Choosing N-representability conditions beyond P, Q and G: 5 electrons in 6 orbitals of the methyleneamidogen radical with its C–N bond stretched to 2.60 Å

The methyleneamidogen radical (CH₂N, SMILES C=[N]), with its C–N bond stretched from 1.21 to 2.60 Å. It lies in the yz plane. We keep 5 electrons in 6 localized ROHF/6-31G orbitals of the doublet, and freeze the other 10. Filled in the mean field: 1 = s(N), 2 = px(N). Half filled: 3 = py(N). Empty: 4 = pz(N), 5 = outer px(N), 6 = outer s(N). Outer orbitals lie beyond the valence shells.

H = Σ h_pq E_pq + ½ Σ (pq|rs)(E_pq E_rs − δ_qr E_ps), where E_pq = a_p†a_q + b_p†b_q, and a and b annihilate up and down electrons. Our bounds are for this finite model, defined by these rounded integrals, with h_pq = h_qp, (pq|rs) = (qp|rs) = (rs|pq) and all others zero. All energies are in millihartree.
h11 = −3354, h22 = −2831, h33 = −2877, h44 = −2847, h55 = −1620, h66 = −1479, h16 = 537, h25 = 647
(11|11) = 685, (11|22) = 653, (11|33) = 666, (11|44) = 665, (11|55) = 550, (11|66) = 543, (22|22) = 671, (22|33) = 616, (22|44) = 616, (22|55) = 565, (22|66) = 525, (33|33) = 698, (33|44) = 628, (33|55) = 527, (33|66) = 533, (44|44) = 701, (44|55) = 527, (44|66) = 530, (55|55) = 509, (55|66) = 466, (66|66) = 464
(12|12) = 134, (13|13) = 137, (14|14) = 134, (15|15) = 37, (16|16) = 90, (23|23) = 34, (24|24) = 34, (25|25) = 133, (26|26) = 38, (34|34) = 35, (35|35) = 15, (36|36) = 38, (45|45) = 15, (46|46) = 38, (56|56) = 81
(11|14) = 6, (11|16) = −151, (11|25) = −176, (11|46) = −5, (22|14) = −4, (22|16) = −138, (22|25) = −177, (22|46) = −3, (33|14) = −4, (33|16) = −145, (33|25) = −165, (33|46) = −3, (44|14) = −11, (44|16) = −150, (44|25) = −170, (44|46) = −3, (55|14) = −3, (55|16) = −106, (55|25) = −134, (55|46) = −2, (66|14) = 13, (66|16) = −91, (66|25) = −109, (66|46) = −3
(12|15) = −41, (12|24) = −4, (12|26) = −22, (12|45) = 3, (12|56) = 93, (13|34) = −4, (13|36) = −26, (14|16) = −2, (14|25) = 2, (14|46) = −33, (15|24) = 2, (15|26) = 36, (15|45) = −1, (15|56) = −19, (16|25) = 99, (16|46) = 8, (23|35) = −11, (24|26) = 1, (24|45) = −13, (24|56) = −1, (25|46) = 3, (26|56) = −3, (34|36) = 1, (45|56) = 2

How cheaply can we bound the energy E of the lowest doublet to within 1.5? The variational 2-RDM (two-electron reduced density matrix) lower bound, or bootstrap, is a semidefinite program. Its unknowns are the one- and two-body moments (expectation values), and it minimizes ⟨H⟩ under conditions that the true state meets. The moments that it finds, the minimizer, need not be those of any state. They can be taken real, and averaged over spin rotations and the changes of orbitals' signs that leave H unchanged. For an open shell, averaging over rotations makes the program smaller but the bound weaker. We start with the sum rules ⟨N⟩ = 5, ⟨E_pq N⟩ = 5⟨E_pq⟩ and ⟨S²⟩ = ¾, and with ⟨O†O⟩ ≥ 0 for every O that removes two electrons (the P condition), adds two (Q) or moves one (G). At each step we try further conditions, going on to larger ones, up to a limit, if none gains much. We shortlist them by their results, and from that list keep the cheapest that meets the target, or else the cheapest that gains at least two thirds as much as the best.

For orbital 1, say, α1 = a1†a1, β1 = b1†b1, α1′ = 1 − α1, n1 = E11, q1 = n1 − 1, S1 is its spin, and z1, s1 and d1 project on zero, single and double occupation. A configuration lists the number of electrons in each orbital. The upper bound comes from a truncated configuration-interaction (CI) trial state, here CI in the configurations 221000, 201200, 021200, 201020, 111011, 021002, 121001, 211010, 201002, 021020, 121100 and 001220, at −9197.38. Its main configurations, with their weights rounded down, are 221000 95.1%, 201200 2.9%, 021200 0.87%, 201020 0.41%, 111011 0.40%, 021002 0.06%. We build several such states with the help of full CI, which is affordable here, and pick one with a small error. Full CI also guides the search, by showing how much is left to gain. Numbers are computed in floating point unless they are called proved. Proved bounds are rounded outwards. Unproved energies and gains can be off by 1 in their last digit, as we round them so that they add up. Working uses the printed numbers, an expectation value given without working uses the unrounded moments, and a 0 may be a small number rounded.

Step 1. P, Q and G give −9206.95, which leaves a gap of 9.57. We show a few of the moments, rounded, in units of 10⁻⁴. We mostly pick ones that differ a lot from the trial state's, or that a test below depends on.
moment | meaning | trial state | minimizer
q3 | excess electrons in py(N) | 0 | 483
s3 | py(N) singly occupied | 10000 | 9470
S3·S5 | spin correlation of py(N) and outer px(N) | −2 | −114
S3·S6 | spin correlation of py(N) and outer s(N) | −4 | −54
S5·S6 | spin correlation of outer px(N) and outer s(N) | −18 | −41
E41² | a pair from s(N) to pz(N) | −1836 | −2390
E61E52 | electrons from s(N) to outer s(N) and from px(N) to outer px(N) | −1099 | −1481
Against the trial state, the minimizer changes the terms of H that move no electrons by +13.8. Among the others, it saves most on moving two electrons from s(N) and px(N) to outer px(N) and outer s(N) (−8.7), then a pair from s(N) to pz(N) (−7.4), then an electron from s(N) to outer s(N) (−5.6).

To find the numbered tests, we scan thousands of simple inequalities at the minimizer, and pick a few that it breaks, favouring short ones with a large estimated gain.

(1) X = β3 + β5 + β6 − α5 − α6 takes integer values, so X(X − 1) ≥ 0.
⟨½X(X − 1)⟩ = ⟨α5 + α6 − β3α5 + β3β5 − β3α6 + β3β6 − α5β5 + α5α6 − β5α6 − α5β6 + β5β6 − α6β6⟩ = 85 + 60 − 78 + 2 − 42 + 5 − 50 + 13 − 40 − 40 + 13 − 35 = −107, which is impossible. The trial state gives 15.9.

(2) W = 2 S3·S5 + S5·S6 vanishes unless outer px(N) has an unpaired electron. If only orbital 3 has one too, W ≥ −3/2, and if only 6 has, W ≥ −¾. If both have, W is ¾ in the quartet and −¾ ± ½√3 in the doublets. So, rounding down, W ≥ −(13/8) s5.
⟨(13/8) s5 + 2 S3·S5 + S5·S6⟩ = (13/8)(69) + 2(−114) + (−41) ≈ −157, which is impossible. The trial state gives 48. Mixing in 157/205 ≈ 77% of the trial state would repair it, so alone it can close at most that much of the gap.

Erdahl's T1 condition is ⟨O†O + OO†⟩ ≥ 0 for any sum O of products of three annihilators. The three-body terms cancel. T2 is like T1, but for products of a creator followed by two annihilators. T2′ extends T2 by letting each of its two squares add its own single annihilators, on any of the same orbitals, to O. Braces limit O to some orbitals. Three sets in braces give the orbitals for each of O's three factors. We can ask that a few orbitals have a positive reduced density matrix, with only the electron numbers and spins that the other orbitals can complete. Its higher moments are new unknowns, shared with any other condition on those orbitals.
A condition's cost is its number of Lagrange multipliers: one for an equation or inequality, and r(r + 1)/2 for each spin block with r rows, which makes 2034 for P, Q and G. Its least eigenvalue is that of its matrix at the current minimizer, in the moments' units, with a row for each distinct product of operators. Its gain is the rise in the bound when we add it and solve again. A density matrix has a row for each allowed state. Higher moments are chosen to make the least eigenvalue as large as possible, even where kept conditions share them.
To search for good orbitals for a type of condition, we estimate the gains of many choices, solve with up to three of the most promising, and list the best. Other candidates may just take the orbitals of a numbered test. In all we solve with 15 conditions, and list 8.
condition | cost | least eigenvalue | gain
(1) alone | 1 | – | 0.55
(2) alone | 1 | – | 0.21
T1 on {1,4,6} | 37 | −46 | 0.80
T2 on {1,6} | 39 | −5.2 | 0.17
density matrix of {3,5,6} | 104 | −3.6 | 0.67
density matrix of {1,3,6} | 104 | −9.6 | 3.08
T2′ on {1,6}†{3}{1,6} | 115 | −120 | 2.44
T2 on {1,6}†{1,6}{2,3,5} | 378 | −117 | 3.48
We keep the density matrix of {1,3,6}, and the gap falls to 6.49.

Step 2.
moment | meaning | trial state | minimizer
s3 | py(N) singly occupied | 10000 | 9604
q3n6 | excess electrons in py(N) times electrons in outer s(N) | 0 | −81
S3·S4 | spin correlation of py(N) and pz(N) | 0 | 152
S3·S5 | spin correlation of py(N) and outer px(N) | −2 | −117
E51E62 | electrons from s(N) to outer px(N) and from px(N) to outer s(N) | 60 | −268

(3) X = β3 + β5 + β6 − α5 takes integer values, so X(X − 1) ≥ 0.
⟨½X(X − 1)⟩ = ⟨α5 − β3α5 + β3β5 + β3β6 − α5β5 − α5β6 + β5β6⟩ = 86 − 82 + 4 + 4 − 54 − 41 + 14 = −69, which is impossible. The trial state gives 22.9. So alone it can close at most 69/91.9 ≈ 75% of the gap.

(4) While outer px(N) holds one electron, the other orbitals have spin 0 or 1, to make ½ in all. Then S5·S = ½(S² + S5² − (S − S5)²) is ¾ or −¼. So S5·S ≥ −¼ s5.
⟨S5·S⟩ = ⟨¾ s5 + S1·S5 + S2·S5 + S3·S5 + S4·S5 + S5·S6⟩ = ¾(64) + 11 + (−14) + (−117) + (−9) + (−41) = −122
⟨¼ s5 + S5·S⟩ = ¼(64) + (−122) = −106, which is impossible. The trial state gives 12.3.

(5) This tests the spins and occupations of px(N), py(N) and outer px(N) with the T2 operators u = b5†a3a5 and v = b2†a2a3, writing (u,v) for ⟨u†v + vu†⟩.
(u,u) = ⟨α3α5β5′ + α3′α5′β5⟩ = ⟨β5 + α3α5 − α3β5 − α5β5⟩ = 86 + 4 − 82 − 54 = −46, which is already impossible
(v,v) = ⟨α2β2′α3 + α2′β2α3′⟩ = ⟨α2′ − α2′β2′ − α2′α3 + β2′α3⟩ = 591 − 562 − 438 + 435 = 26
(u,v) = ⟨a2†b5†b2a5⟩ = 9
For O = 5u − v, (O,O) = 25(−46) + 26 − 10(9) = −1214, which is impossible. The trial state gives 392. So alone it can close at most 1214/1606 ≈ 76% of the gap.

Doublet or quartet limits O to that spin.
We solve with 19 conditions, and list 12.
condition | cost | least eigenvalue | gain
(5) alone | 1 | – | 0.23
(3) alone | 1 | – | 0.33
(4) alone | 1 | – | 0.33
(4) for every choice of orbitals | 6 | – | 0.34
T2 on {3,5} | 39 | −46 | 0.21
density matrix of {3,5,6} | 104 | −3.5 | 0.43
density matrix of {1,4,6} | 104 | −4.4 | 1.07
(5) for every choice of orbitals | 120 | – | 0.28
T2 on {5,6}†{3,5}{3,6} | 126 | −56 | 0.43
quartet T2 on {5,6}†{1,3,5,6}{2,3,5,6} | 210 | −59 | 0.76
T1 on {1,3,4,6} | 220 | −37 | 0.82
T2 on {1,6}†{1,6}{2,3,5} | 378 | −36 | 0.85
We keep the density matrix of {1,4,6}, and the gap falls to 5.42.

Step 3.
moment | meaning | trial state | minimizer
d4 | pz(N) doubly occupied | 384 | 412
s3 | py(N) singly occupied | 10000 | 9668
S3·S4 | spin correlation of py(N) and pz(N) | 0 | 135
S3·S5 | spin correlation of py(N) and outer px(N) | −2 | −114
E51E62 | electrons from s(N) to outer px(N) and from px(N) to outer s(N) | 60 | −158

(6) The spin of py(N) can couple to pz(N) only while that holds one electron, and S3·S4 is −¾ in a singlet and ¼ in a triplet. So S3·S4 ≤ ¼ s4.
⟨¼ s4 − S3·S4⟩ = ¼(108) − 135 = −108, which is impossible. The trial state gives 0.6.

(7) X = β1′ + β3 + β5 − α1′ − α5 takes integer values, so X(X − 1) ≥ 0.
⟨½X(X − 1)⟩ = ⟨α1′ + α5 − α1′β1′ − α1′β3 + β1′β3 + α1′α5 − β1′α5 − α1′β5 + β1′β5 − β3α5 + β3β5 − α5β5⟩ = 147 + 85 − 124 − 86 + 90 + 17 − 26 − 26 + 17 − 80 + 4 − 53 = −35, which is impossible. The trial state gives 31.

We solve with 28 conditions, and list 12. From a long list like this one we also drop some at random, but never the best of all.
condition | cost | least eigenvalue | gain
(6) alone | 1 | – | 0.06
density matrix of {3,4} | 15 | −54 | 0.06
T2 on {3,5} | 39 | −45 | 0.22
T2′ on {5}†{2,3}{3,5} | 97 | −49 | 0.24
(7) for every choice of orbitals | 120 | – | 0.18
quartet T2 on {5,6}†{2,4,5,6}{3,4,5,6} | 210 | −56 | 0.60
T1 on {1,4}{2,5}{1,3,6} | 308 | −163 | 0.20
T2 on {1,6}†{1,6}{2,3,5} | 378 | −36 | 0.78
T2 on {2,5,6}†{3,5}{2,3,6} | 681 | −144 | 0.73
density matrix of {2,3,5,6} | 846 | −3.8 | 1.33
T1 on {2,6}{1,4,6}{1,2,3,4,5} | 925 | −142 | 0.48
quartet T2 on {3,4,5,6}†{1,3,4,5,6}{2,3,4,5,6} | 1830 | −58 | 1.21
We keep the density matrix of {2,3,5,6}, and the gap falls to 4.09.

Step 4.
moment | meaning | trial state | minimizer
q3 | excess electrons in py(N) | 0 | 185
s3 | py(N) singly occupied | 10000 | 9715
z1 | s(N) empty | 97 | 126
S1·S2 | spin correlation of s(N) and px(N) | −18 | 7
E51E62 | electrons from s(N) to outer px(N) and from px(N) to outer s(N) | 60 | −91
Against the trial state, the minimizer changes the terms of H that move no electrons by +7.3. Among the others, it saves most on moving two electrons from s(N) and px(N) to outer px(N) and outer s(N) (−3.5), then a pair from s(N) to pz(N) (−1.9), then an electron from s(N) to outer s(N) (−1.7).

(8) This tests the amplitude for moving two electrons from s(N) and px(N) to outer px(N) and outer s(N) with the T2 operators u = b1†a1b2, v = b6†a1b5, w = β5a2 and x = b1†b5a6.
(u,u) = ⟨α1β1′β2 + α1′β1β2′⟩ = ⟨β1′ − α1′β1′ + α1′β2′ − β1′β2′⟩ = 148 − 126 + 50 − 54 = 18
(v,v) = ⟨α1β5β6′ + α1′β5′β6⟩ = ⟨β5 − α1′β5 + α1′β6 − β5β6⟩ = 77 − 26 + 23 − 6 = 68
(w,w) = ⟨α2β5 + α2′β5⟩ = ⟨β5⟩ = 77
(x,x) = ⟨β1′β5α6 + β1β5′α6′⟩ = ⟨1 − β1′ − β5 − α6 + β1′β5 + β1′α6 + β5α6⟩ = 10000 − 148 − 77 − 43 + 17 + 23 + 26 = 9798
(u,v) = ⟨b2†b6†b5b1⟩ = −41
(u,w) = 0
(u,x) = ⟨−a6†b5†b2a1⟩ = 422
(v,w) = ⟨a2†b6†b5a1⟩ = −25
(v,x) = ⟨a6†b6†b1a1⟩ = −266
(w,x) = ⟨−a6†b5†b1a2⟩ = 234
For O = 20u + 9v + 4w − x, (O,O) = 400(18) + 81(68) + 16(77) + 9798 + 360(−41) + 160(0) − 40(422) + 72(−25) − 18(−266) − 8(234) = −6786, which is impossible. The trial state gives 5194. So alone it can close at most 6786/11980 ≈ 57% of the gap.

We solve with 11 conditions, and list 5.
condition | cost | least eigenvalue | gain
(8) alone | 1 | – | 0.23
density matrix of {1,3,4} | 104 | −9.8 | 0.39
T2 on {1,3,4} | 423 | −97 | 0.12
density matrix of {1,2,5,6} | 846 | −1.4 | 1.96
T1 on {1,2,4,5,6} | 875 | −58 | 0.35
We keep the density matrix of {1,2,5,6}, and the gap falls to 2.13.

Step 5.
moment | meaning | trial state | minimizer
d6 | outer s(N) doubly occupied | 9 | 13
s3 | py(N) singly occupied | 10000 | 9841
S3·S4 | spin correlation of py(N) and pz(N) | 0 | 69
S4·S6 | spin correlation of pz(N) and outer s(N) | 0 | −21
E61E52 | electrons from s(N) to outer s(N) and from px(N) to outer px(N) | −1099 | −1170

(9) While outer s(N) holds one electron, the other orbitals have spin 0 or 1, to make ½ in all. Then S6·S = ½(S² + S6² − (S − S6)²) is ¾ or −¼. So S6·S ≥ −¼ s6.
⟨S6·S⟩ = ⟨¾ s6 + S1·S6 + S2·S6 + S3·S6 + S4·S6 + S5·S6⟩ = ¾(50) + (−24) + 11 + (−8) + (−21) + (−21) = −25.5
⟨¼ s6 + S6·S⟩ = ¼(50) + (−25.5) = −13, which is impossible. The trial state gives 12.1. So alone it can close at most 13/25.1 ≈ 52% of the gap.

We solve with 15 conditions, and list 9.
condition | cost | least eigenvalue | gain
(9) alone | 1 | – | 0.06
density matrix of {1,3,4} | 104 | −11 | 0.31
T2′ on {1,4,6}†{3}{1,4,6} | 396 | −125 | 0.35
T1 on {1,6}{1,2,4,5}{2,4,5,6} | 573 | −30 | 0.10
density matrix of {1,3,4,6} | 846 | −3.3 | 0.70
T1 on {1,2,4,5,6} | 875 | −31 | 0.11
all of T1 | 2695 | −47 | 0.62
quartet T2 on {1,3,4,5,6}†{1,3,4,5,6}{2,3,4,5,6} | 2850 | −19 | 0.57
T2′ on {1,3,4,5,6}†{1,4,6}{3,5,6} | 5380 | −125 | 0.61
We keep the density matrix of {1,3,4,6}, and the gap falls to 1.43.

These five additions cost 2746, and meet the target. Leaving out each addition in turn would lose 0.00, 0.00, 0.52, 1.52 and 0.70. So the density matrix of {1,3,6}, the costliest that the target can spare, could now be dropped, which would save 104 and leave a gap of 1.43. For comparison, P, Q and G would leave 5.98 with all of T1 at a cost of 2695, or 0.80 with all of T2′ at a cost of 30201.

For the member of the multiplet with Sz = S, which S₊ annihilates, instead of the average over rotations, P, Q and G alone would cost 5772 and leave an energy gap of 4.21.

For the conditions that we kept, the Lagrange multipliers write H as a constant plus terms with nonnegative expectation values (a sum-of-squares certificate, too long to print). Rounding them and the trial state, checking in exact arithmetic and rounding the result outwards proves −9198.82 ≤ E ≤ −9197.38.
Evaluating the certificate in the trial state shows where the remaining gap is, rounded so as to add up: 0.14 in P, 0.21 in Q, 0.32 in G, 0.02 in the density matrix of {1,4,6}, 0.06 in the density matrix of {2,3,5,6}, 0.27 in the density matrix of {1,2,5,6} and 0.41 in the density matrix of {1,3,4,6}. The other condition has under 0.01. Full CI gives −9197.92, so 0.54 of the gap is the trial state's own error.